Classical Heisenberg spins on the spinel cation lattice, with J₁, J₂ and J₃

The infinite spinel cation lattice has sites (1,1,−3), (3,−1,−1) of type A and (0,0,0), (2,2,0), (2,0,2), (0,2,2) of type B, repeated with periods (4,4,0), (4,0,4) and (0,4,4), with metric R² = x² + y² + z². Each site has a classical unit vector S in three dimensions, and H = Σ J Sᵢ·Sⱼ, counting each pair once, with couplings labelled by symmetry class.

class | R² | example | pairs per site
1 | 8 | (0,0,0) to (2,2,0), B–B | 2
2 | 11 | (−3,1,1) to (0,0,0), A–B | 4
3 | 12 | (−1,3,−1) to (−3,1,1), A–A | 2/3

Bound the ground-state energy per site, E₀, for (J₁, J₂, J₃) = (−4, 1, 3), (20, −6, 5), (4, −1, 4) and (3, 1, −2).

Decimal bounds are rounded outwards (lower ones down, upper ones up). Gaps come from the printed bounds.

The Luttinger–Tisza method relaxes |S| = 1 on every site to ⟨|S|²⟩ = 1 on average. The energy is then a quadratic form in Fourier modes, so E₀ ≥ min λ(k), where λ is the lowest eigenvalue of Λ = ½ Σ J e^(ik·r), summed over the separations r from one sublattice to another. Here k·r = ux + vy + wz, and the sublattices are those of (1,1,−3), (3,−1,−1), (0,0,0), (0,2,2), (2,0,2) and (2,2,0). The nonzero upper entries are
Λ₁₂ = 2J₃(cos 2u cos 2v cos 2w + i sin 2u sin 2v sin 2w)
Λ₁₃ = (1/2)J₂(e^(i(3u−v−w)) + e^(i(−u+3v−w)) + e^(i(−u−v+3w)))
Λ₁₄ = (1/2)J₂(e^(i(3u+v+w)) + e^(i(−u+v−3w)) + e^(i(−u−3v+w)))
Λ₁₅ = (1/2)J₂(e^(i(u+3v+w)) + e^(i(u−v−3w)) + e^(i(−3u−v+w)))
Λ₁₆ = (1/2)J₂(e^(i(u+v+3w)) + e^(i(u−3v−w)) + e^(i(−3u+v−w)))
Λ₂₃ = (1/2)J₂(e^(i(u+v−3w)) + e^(i(u−3v+w)) + e^(i(−3u+v+w)))
Λ₂₄ = (1/2)J₂(e^(i(u+3v−w)) + e^(i(u−v+3w)) + e^(i(−3u−v−w)))
Λ₂₅ = (1/2)J₂(e^(i(3u+v−w)) + e^(i(−u+v+3w)) + e^(i(−u−3v−w)))
Λ₂₆ = (1/2)J₂(e^(i(3u−v+w)) + e^(i(−u+3v+w)) + e^(i(−u−v−3w)))
Λ₃₄ = J₁ cos(2v+2w)
Λ₃₅ = J₁ cos(2u+2w)
Λ₃₆ = J₁ cos(2u+2v)
Λ₄₅ = J₁ cos(2u−2v)
Λ₄₆ = J₁ cos(2u−2w)
Λ₅₆ = J₁ cos(2v−2w)

Symmetric points of the zone, with some exact eigenvalues, are:
k₁ = (0°, 0°, 0°): −2J₃, −J₁ (×3), and two more
k₂ = (45°, 0°, 0°): −J₁ (×2), and four more
k₃ = (45°, 22.5°, 0°): J₁ (×2), and four more
k₄ = (22.5°, 22.5°, 22.5°): −J₁ (×2), and four more

For (−4, 1, 3), in terms of each class's mean C = ⟨Sᵢ·Sⱼ⟩, the energy per site is E = −8C₁ + 4C₂ + 2C₃ ≥ −14. A squared sum of the spins a, b, c, … of a cluster is never negative, and averaging it over the cluster's symmetry images constrains these means. Brackets give the classes of its pairs. Elaborate squares can do better than simple ones, but are listed only where they match the best bound from λ.
On the triangle a (−1,3,−1), b (0,0,0), c (−3,1,1) [ab, bc in class 2; ac in 3], L₁ = ⟨|a + b + c|²⟩ = 3 + 4C₂ + 2C₃ ≥ 0. So E + 11 = L₁ + 8(1 − C₁) ≥ 0.
In floating point, λ = −12.9499, −4.2361, −4, −8.2839 at the symmetric points. The least found is −12.9499, at k₁. That is weaker than the bound so far. The eigenvector at (0°, 0°, 0°) would need |S|² = (0.14, 0.14, 1.43, 1.43, 1.43, 1.43) on the sublattices.
Lyons and Kaplan fix ⟨|S|²⟩ on each type of site, so a shift of Λ’s diagonal that sums to zero costs unit spins nothing. Adding −5 on A and 5/2 on B lifts the least λ to −11, at k₁.
Coplanar spins at azimuth k·r + φ on the site at r (one φ for each sublattice), with k = (0°, 0°, 0°), φ = (0°, −120°, 120°, 120°, 120°, 120°), all at polar angle 90° (as whenever none is given), have C = (1, −1/2, −1/2) and E = −11. So E₀ = −11. Relative to the size of the upper bound, the gaps were 27% (bonds) and 0 (squares).

For (20, −6, 5), E = 40C₁ − 24C₂ + (10/3)C₃ ≥ −202/3.
On the regular tetrahedron a (0,0,0), b (2,2,0), c (2,0,2), d (0,2,2) [all pairs in class 1], ⟨|a + b + c + d|²⟩ = 4 + 12C₁, so L₂ = 1 + 3C₁ ≥ 0.
On the tetrahedron a (3,−1,−1), b (0,0,0), c (2,2,0), d (2,0,2) [bc, bd, cd in 1; ab, ac, ad in 2], ⟨|b + c + d − a|²⟩ = 4 + 6C₁ − 6C₂, so L₃ = 2 + 3C₁ − 3C₂ ≥ 0.
On the tetrahedron a (3,−1,−1), b (0,0,0), c (1,−3,1), d (2,0,2) [bd in 1; ab, ad, bc, cd in 2; ac in 3], ⟨|b + d − a − c|²⟩ = 4 + 2C₁ − 8C₂ + 2C₃, so L₄ = 2 + C₁ − 4C₂ + C₃ ≥ 0. So E + 202/9 = (26/3)L₂ + (32/9)L₃ + (10/3)L₄ ≥ 0.
Here λ = −20, −20, −21.6619, −20 at the symmetric points. The least found is −22.6207, at k = (29.3°, 29.3°, 0°). That is weaker than the bound so far. The eigenvector there would need |S|² = (0.285, 0.285, 2.199, 0.516, 0.516, 2.199) on the sublattices.
Adding −51/5 on A and 51/10 on B lifts the least λ to −20.2077, at k = (29.7°, 29.7°, 0°). A grid of N steps along each reciprocal period misses at most B(2π/N)²/8, where B sums bounds on Λ's second derivatives in those phases. With B = 1467/32, the grid N = 8192 (refined only where needed, in interval arithmetic) has the least λ = −20.2077, and so proves E₀ ≥ −20.2078, in 9 s. The eigenvector there would need |S|² = (0.905, 0.905, 1.748, 0.347, 0.347, 1.748) on the sublattices.
Coplanar spins with k = (60.5°, 29.5°, 0°), φ = (0°, 180°, −30.4°, 90°, −90°, 30.4°) have C = (−0.333306, 0.252370, 0.265264) and E ≤ −18.5049. Noncoplanar spins with k = (28.8°, 90°, 61.2°), φ = (180°, 180°, 180°, 0°, 0°, 180°) and polar angles (45.5°, 134.5°, 31.3°, 90°, 148.7°, 90°) have C = (−0.333245, 0.181922, −0.345213) and E ≤ −18.8466. Noncoplanar spins, optimized in the 24-site cell with periods (8,0,0), (0,8,0), (4,4,8) (directions not listed), have C = (−1/3, 0.20001, −0.27993) and E ≤ −19.0666. So −20.2078 ≤ E₀ ≤ −19.0666. The gaps were 253% (bonds), 18% (squares) and 6.0% (Lyons–Kaplan).

For (4, −1, 4), E = 8C₁ − 4C₂ + (8/3)C₃ ≥ −44/3. Better, E + 6 = (7/3)L₂ + L₄ + (5/3)(1 + C₃) ≥ 0.
Here λ = −8, −4, −4.2361, −4.1237 at the symmetric points. The least found is −8, at k₁. That is weaker than the bound so far. The eigenvector at (0°, 0°, 0°) would need |S|² = (3, 3, 0, 0, 0, 0) on the sublattices.
Adding 28/11 on A and −14/11 on B lifts the least λ to −60/11, at k₁. With B = 585/64, the grid N = 8192 has the least λ = −60/11, and so proves E₀ ≥ −5.4546, in 10 s. The eigenvector at (0°, 0°, 0°) would need |S|² = (3, 3, 0, 0, 0, 0) on the sublattices.
Coplanar spins with k = (2.3°, 0°, 0°), φ = (0°, 180°, −90°, −90°, 90°, 90°) have C = (−0.33119, 0.01329, −0.99678) and E ≤ −5.3607. Noncoplanar spins with k = (45°, −22.5°, 0°), φ = (0°, 0°, −112.5°, 22.5°, −22.5°, 112.5°) and polar angles (180°, 14.1°, 90.2°, 90.2°, 90.2°, 90.2°) have C = (−0.33332, 0.04065, −0.96987) and E ≤ −5.4154. Noncoplanar spins, optimized in the 24-site cell with periods (8,0,0), (0,8,0), (4,4,8) (directions not listed), have C = (−1/3, 0.0417, −0.9687) and E ≤ −5.4166. So −5.4546 ≤ E₀ ≤ −5.4166. The gaps were 171% (bonds), 11% (squares) and 0.70% (Lyons–Kaplan).

For (3, 1, −2), E = 6C₁ + 4C₂ − (4/3)C₃ ≥ −34/3.
On the sites of L₃, ⟨|a + b + c + d|²⟩ = 4 + 6C₁ + 6C₂, so L₅ = 2 + 3C₁ + 3C₂ ≥ 0. So E + 14/3 = (2/3)L₂ + (4/3)L₅ + (4/3)(1 − C₃) ≥ 0.
Here λ = −5.2621, −3, −3.3028, −3.3452 at the symmetric points. The least found is −5.2621, at k₁. That is weaker than the bound so far. The eigenvector at (0°, 0°, 0°) would need |S|² = (2.76, 2.76, 0.12, 0.12, 0.12, 0.12) on the sublattices.
Adding 33/25 on A and −33/50 on B lifts the least λ to −4.1241, at k₁. With B = 441/64, the grid N = 8192 has the least λ = −4.1241, and so proves E₀ ≥ −4.1242, in 3 s. The eigenvector at (0°, 0°, 0°) would need |S|² in about the ratio 1 : 1 : 0.06 : 0.06 : 0.06 : 0.06 on the sublattices.
Coplanar spins with k = (0°, 0°, 0°), φ = (0°, 0°, 180°, 0°, 120°, −120°) have C = (−1/4, −1/4, 1) and E = −23/6. Noncoplanar spins with k = (−23.9°, −23.9°, 0°), φ = (180°, 180°, 0°, 180°, 180°, 0°) and polar angles (24.2°, 24.2°, 90°, 166.5°, 86.5°, 90°) have C = (−0.26308, −0.31163, 0.90778) and E ≤ −4.0353. So −4.1242 ≤ E₀ ≤ −4.0353. The gaps were 181% (bonds), 16% (squares) and 2.2% (Lyons–Kaplan).